18 spin-polarized electrons on Haldane's sphere at 2l = 32 with V₃ repulsion

N = 18 spin-polarized electrons share the 33 orbitals of one Landau level on a sphere, a finite shell with l = 16. That is one flux quantum below the value 2l = 2 N − 3 of the Moore–Read ν = 1/2 state. With n_m the number of pairs of angular momentum 2l − m (m odd), and Haldane's pseudopotentials V_m as coefficients,
H = n₃.
Bound the ground-state energy E.

Bounds are rounded outwards (lower ones down, upper ones up), and the certificate's constant down. Gaps come from the printed numbers.

The 16 numbers n_m ≥ 0 sum to 153. Spread evenly over the pair states they give 17.10, the mean energy of all 1.0×10⁹ states. The occupations 001111111110000000000011111111100 of the L_z orbitals give E ≤ 12.41. An unrestricted determinant (0.4 s) gives E ≤ 12.27. Gaps to the best upper bound are given as shares of the 4.83 gained below that mean.

Minimizing ⟨H⟩ over mean n_m, under conditions that every state obeys, bounds E from below. The rank-k density multipole has the square G_k = 18 + 2 Σ R_k(m) n_m ≥ 0, where the 6j symbol in R_k(m) = 33(−1)^m{16 16 32−m; 16 16 k} makes it a polynomial in x = (32 − m)(33 − m)/544 − 1: R₁ = x, R₂ = (1632 x² + 3 x − 544)/1085. The 15 holes form h_m = n_m − (1/11) w_m ≥ 0 pairs in a channel of w_m states, so n₁ ≥ 63/11, n₃ ≥ 59/11, n₅ ≥ 5 and so on.
The G_k with k ≤ 20 leave the bound at the trivial 0.
Each row gives the bound, and the multipole that its minimum violates most, both from unrounded n_m.
conditions | E ≥ | gap | worst multipole | time
G_k, k ≤ 20 | 0.00 | 254% | all ≥ 0 | 10 ms
all G_k, holes | 5.36 | 143% | all ≥ 0 | 0.5 s

A rounded certificate for the full linear program subtracts
h₃
from H, leaving the constant 5.36363 and pair energies ≥ 0.00000. So E ≥ 0 + 5.36363 ≥ 5.36. The best trial state's excess of 6.91 over that sits, by unrounded values, in h₃ (100%).

For cubic O, O†O + OO† has no three-body part, so it constrains the n_m too. Its positivity for O = a†a†a† (T1: 43 blocks up to 6×6, 0.1 s) gives 6.73 (gap 115%). Adding O = a†a†a (T2: 47 blocks up to 16×16, 0.3 s) gives 8.82 (gap 71%). In all, 8.82 ≤ E ≤ 12.27, with the lower bound from the run with T2, whose own certificate isn't printed.

The mean n_m for m ≤ 19 at each optimum, and the structure factor from all the unrounded n_m (uncertified):
m | x | spread evenly | linear program | + T1, T2 | best trial
1 | 0.82 | 18.26 | 15.88 | 16.72 | 17.26
3 | 0.60 | 17.10 | 5.36 | 8.83 | 12.26
5 | 0.39 | 15.94 | 28.84 | 22.30 | 15.81
7 | 0.19 | 14.78 | 16.84 | 12.86 | 16.53
9 | 0.01 | 13.62 | 12.45 | 19.34 | 16.96
11 | −0.15 | 12.46 | 13.59 | 14.29 | 14.72
13 | −0.30 | 11.30 | 11.96 | 9.08 | 11.92
15 | −0.44 | 10.14 | 6.57 | 10.63 | 9.42
17 | −0.56 | 8.98 | 5.07 | 8.99 | 7.23
19 | −0.67 | 7.82 | 16.11 | 5.42 | 6.13
G_k/18 for k = 1, …, 12, linear program: 0, 0, 0, 1.04, 1.25, 0.87, 0, 0, 0, 0.27, 2.05, 0.39.
+ T1, T2: 0.01, 0.07, 0.22, 1.28, 0.70, 0.46, 0.32, 0.25, 0.26, 0.41, 0.68, 1.40.
Best trial: 0.05, 0.24, 0.22, 1.41, 0.32, 0.36, 0.37, 0.41, 0.46, 0.52, 0.61, 0.64.

Adding ⟨H⟩ ≤ 12.27 and extremizing each quantity proves that every ground state has 13.44 ≤ ⟨n₁⟩ ≤ 20.68, 1.63 ≤ ⟨G₄⟩ ≤ 34.32 and G₁ ≤ 17.6. As L(L + 1) = 272 G₁, its angular momentum is L ≤ 68, out of a possible 135.